First hole band in a continuum model of twisted bilayer MoSe₂ at 3°, with a 2 meV bias

Take a moiré period of 6.3 nm and a mass of 0.6 mₑ, rounded so that a wave p = (h, j), in reciprocal vectors 60° apart, costs 84|p|² = 84(h² + hj + j²) meV. Summing over g = (1, 0), (−1, 1), (0, −1), and with illustrative couplings, one valley's holes see −22 Σ cos(g·r + 108°) + 1 in layer 1 and −22 Σ cos(g·r − 108°) − 1 in layer 2. Tunnelling out of layer 2 multiplies by −13 Σ exp(iq·r), over q = (−1/3, −1/3), (2/3, −1/3), (−1/3, 2/3). Bloch vector k has p = k + G + K in layer 1 and k + G − K in layer 2, with K = (1/3, 1/3). G is any reciprocal vector. With bands E₁(k) ≤ E₂(k) ≤ …, bound the first one's width W and the gap Δ = min E₂ − max E₁, and test whether the band is topological.

Bounds not marked as approximate are rounded outwards (lower ones down, upper ones up), scaled squared distances up and margins down. Percentages and bounds on W and Δ come from the printed numbers.

The potential is at least −65.6 and the tunnelling at most 39 in norm, so H ≥ 84|p|² − 104.6. Using that on the waves beyond a cutoff, in the Schur complement, gives a lower matrix to set against Ritz's. At Γ and ±K, combine each wave with its turns by 120°, which takes (1, 0) to (−1, 1), and by 240°, weighted by 1, ωᵐ and ω²ᵐ, with ω = exp(2πi/3). H conserves this rotation index m, and the waves with |p|² ≤ 1/3 give these small matrices:

k | m | layer: diagonal entry | size of coupling | lowest level ≤ | with more waves
Γ | 0 | 1: 28 + 1 − 22 cos 108° ≈ 35.798; 2: 28 − 1 − 22 cos 108° ≈ 33.798 | 26 | 8.78 | [7.28, 7.29]
Γ | 1 | 1: 28 + 1 − 22 cos 228° ≈ 43.72; 2: 28 − 1 − 22 cos 228° ≈ 41.72 | 13 | 29.69 | [20.02, 20.03]
Γ | 2 | 1: 28 + 1 − 22 cos 348° ≈ 7.48; 2: 28 − 1 − 22 cos 348° ≈ 5.48 | 13 | −6.55 | [−8.65, −8.64]
K | 0 | 1: 28 + 1 − 22 cos 108° ≈ 35.80; 2: −1 | 13√3 | −11.67 | [−18.15, −18.14]
K | 1 | 1: 28 + 1 − 22 cos 348° ≈ 7.481 | – | 7.49 | [−1.21, −1.20]
K | 2 | 1: 28 + 1 − 22 cos 228° ≈ 43.721 | – | 43.73 | [30.47, 30.48]
−K | 0 | 1: 1; 2: 28 − 1 − 22 cos 108° ≈ 33.80 | 13√3 | −10.45 | [−16.70, −16.69]
−K | 1 | 2: 28 − 1 − 22 cos 348° ≈ 5.481 | – | 5.49 | [−3.11, −3.10]
−K | 2 | 2: 28 − 1 − 22 cos 228° ≈ 41.721 | – | 41.73 | [29.10, 29.11]

In the whole zone |k| ≤ 1/√3, and one lower matrix serves for all levels below 8 if the omitted waves lie higher:

waves | omitted waves at least | upper − lower for E₁ and E₂ at the corners
24 | 84(√(13/3) − 1/√3)² − 104.6 ≈ 85 | up to about 1.3
42 | 84(√(19/3) − 1/√3)² − 104.6 ≈ 211 | up to about 0.033
72 | 84(√(31/3) − 1/√3)² − 104.6 ≈ 480 | up to about 9.3×10⁻⁵

The rotations and a mirror with complex conjugation leave 1/6 of the zone, a triangle with corners Γ = (0, 0), K′ = (2/3, −1/3) and K = (1/3, 1/3) (K′ is equivalent to −K). Cut it into cells, and let μ ≤ E₁ be the lower matrix's least eigenvalue. For any point c, μ − 84|k − c|² is concave in k, so its least value at the corners bounds the whole cell. With rounded entries, four triangles give E₁ ≥ −21.35:

corners | μ there | c | 84 × squared distance to c | least difference
Γ, (1/3, −1/6), (1/6, 1/6) | −8.65, −13.40, −14.22 | (0.24, 0.02) | 5.28, 2.20, 1.36 | −15.60
(1/6, 1/6), (1/3, −1/6), K | −14.22, −13.40, −18.15 | (0.33, 0.14) | 1.94, 7.82, 3.20 | −21.35
(1/3, −1/6), (1/2, 0), K | −13.40, −15.82, −18.15 | (0.33, 0.14) | 7.82, 2.08, 3.20 | −21.35
(1/3, −1/6), K′, (1/2, 0) | −13.40, −16.70, −15.82 | (0.58, −0.19) | 4.68, 1.32, 2.30 | −18.12

From above, freeze each cell's lowest state at its centre. Its energy is convex in k, so the corners prove E₁ ≤ −5.63:

corners | frozen state's energy there
Γ, (1/6, −1/12), (1/6, 1/6) | −6.14, −8.83, −10.79
(1/6, −1/12), (1/3, −1/6), (1/6, 1/6) | −9.20, −11.35, −10.24
(1/6, 1/6), (1/3, −1/6), K | −13.64, −5.63, −14.84
(1/3, −1/6), K′, K | −10.79, −10.63, −5.86

E₂ is bounded from below like E₁, after adding to the lower matrix a large multiple of the projector on the centre's lowest state, which has rank one. Conversely, E₁ ≤ −18.144 at K, E₁ ≥ −8.648 at Γ and E₂ ≤ −4.580 at about (0.522, −0.044), found by the bisection below, so Δ ≤ 4.068 and W ≥ 9.496. The slack is the distance to that, as a share of it. Now bisect the worst cell repeatedly, each half keeping its parent's bound if that is better. Here the corner values and distances aren't rounded.

triangles, at most | min E₁ ≥ | max E₁ ≤ | min E₂ ≥ | W ≤ | slack | time
4 | −21.29 | −5.63 | −9.59 | 15.66 | 65% | 0.2 s
16 | −18.160 | −8.600 | −4.955 | 9.560 | 0.67% | 0.8 s
64 | −18.160 | −8.647 | −4.582 | 9.513 | 0.18% | 2.3 s

So 9.496 ≤ W ≤ 9.513 and 4.065 ≤ Δ ≤ 4.068 meV. The band is isolated, with Δ/W ≥ 0.42, and has m = 2, 0 and 0 at Γ, K and −K. Up to sign, their sum is the Chern number modulo 3, so it isn't zero.

As the bias (half of which is added to layer 1, and half taken from the last layer) varies from its 2 meV, these are the lowest state's m and the least margin by which it lies below the next:

bias | Γ | K | −K
0 | 2, by 14 | 0, by 15 | 0, by 15
5 | 2, by 15 | 0, by 19 | 0, by 11
15 | 2, by 17 | 0, by 28 | 0, by 3.2
40 | 2, by 22 | 0, by 50 | 1, by 12
80 | 2, by 26 | 0, by 73 | 1, by 23

So bands 1 and 2 touch at −K between 15 and 40.